Consistent marginals for a spin-½ Heisenberg strip with five sites, one square and three pentagons per cell

Each cell n ∈ ℤ has spins aₙ, bₙ, cₙ, dₙ and fₙ of length ½ (ħ = 1), and

H = Σₙ [aₙ·bₙ + dₙ·fₙ + aₙ·cₙ + cₙ·fₙ + bₙ·dₙ + cₙ·aₙ₊₁ + fₙ·cₙ₊₁ + dₙ·bₙ₊₁].

Bound the ground-state energy per cell, e, by requiring a cluster's density matrix to look translation invariant.

Gaps and percentages come from the printed, rounded numbers.

On the consecutive sites d₁, f₁, a₂, b₂, c₂, d₂, f₂, a₃ (written d₁…a₃), sharing each term equally among its copies gives

K = a₂·b₂ + (1/2) (d₁·f₁ + d₂·f₂) + a₂·c₂ + c₂·f₂ + b₂·d₂ + c₂·a₃ + f₁·c₂ + d₁·b₂,

whose translates add up to H. The lowest sectors of K begin at −2.795 for total spin 0 (14 multiplets), −2.8424 for 1 (28) and −2.533 for 2 (20). So e ≥ −2.8424 (bounds are verified and rounded outwards). Averaged over translations, the true state has the same reduced density matrix (marginal) on d₁f₁a₂ and d₂f₂a₃, and minimizing ⟨K⟩ under that condition raises the bound to −2.8188. To see what matters, each row below requires one more operator to have the same mean on all its copies in the cluster. Each was picked for its gain and simplicity, from up to 13 tried at that step.

operator | copies' means in the previous optimal density matrix | e ≥ | part of the full gain so far
dₙ·aₙ₊₁ | 0.08, −0.10 | −2.8242 | 77%
dₙ·fₙ | −0.42, −0.27 | −2.8191 | 99%

The multipliers of these conditions add terms that cancel between translates. Rounded, they give the certificate

K′ = a₂·b₂ + 0.4 d₁·f₁ + 0.6 d₂·f₂ + a₂·c₂ + c₂·f₂ + b₂·d₂ + c₂·a₃ + f₁·c₂ + d₁·b₂ + 0.3 d₁·a₂ − 0.3 d₂·a₃.

The lowest sectors of K′ begin at −2.687 for total spin 0, −2.82024 for 1 and −2.520 for 2. So e ≥ −2.8203. The last row's −2.8191 uses the multipliers before rounding, and the full −2.8188 uses all the conditions, in separate certificates.

Matrix-product states of bond dimension χ give e ≤ −2.112 (χ = 2), −2.432 (χ = 4), −2.525 (χ = 8), −2.552 (χ = 16) and −2.560 (χ = 32). The best product state found has −1.679, so the correlation energy is about 0.881. The table's three lower bounds impose no condition, equal means for the terms of H, and equal marginals. The gap from the third to −2.560 is given relative to the correlation energy.

best cluster tried of each length | states | no condition | terms of H | marginals | gap | time
b₁…c₂ | 128 | −3.158 | −3.158 | −3.138 | 66% | 0.1 s
d₁…a₃ | 256 | −2.8424 | −2.8424 | −2.8188 | 29% | 0.06 s
d₁…b₃ | 512 | −2.906 | −2.762 | −2.761 | 23% | 0.1 s
b₁…a₃ | 1024 | −2.967 | −2.743 | −2.712 | 17% | 0.3 s
a₁…a₃ | 2048 | −3.076 | −2.726 | −2.668 | 12% | 1 s
f₁…a₄ | 4096 | −2.950 | −2.684 | −2.647 | 9.9% | 4 s

Hence −2.647 ≤ e ≤ −2.560. The lower bound comes from the marginals on f₁…a₄, by a separate certificate that is not printed. On f₁…a₄, operators outside H close 30% of the gap left at −2.684.

uncertified mean (a selection) | optimum on 8 spins | on 12 | trial state
aₙ·bₙ | −0.159 | −0.289 | −0.286
dₙ·fₙ | −0.349 | −0.289 | −0.286
aₙ·cₙ | −0.322 | −0.293 | −0.305
cₙ·fₙ | −0.330 | −0.293 | −0.305
bₙ·dₙ | −0.483 | −0.414 | −0.372
cₙ·aₙ₊₁ | −0.380 | −0.369 | −0.339
fₙ·cₙ₊₁ | −0.366 | −0.369 | −0.339
dₙ·bₙ₊₁ | −0.429 | −0.330 | −0.330

The optimum has entropy 1.58 bits on d₁…a₃ but 2.42 on d₁f₁a₂, a drop that no translation-invariant state can have. On f₁…a₄ the drop is 0.66 bits.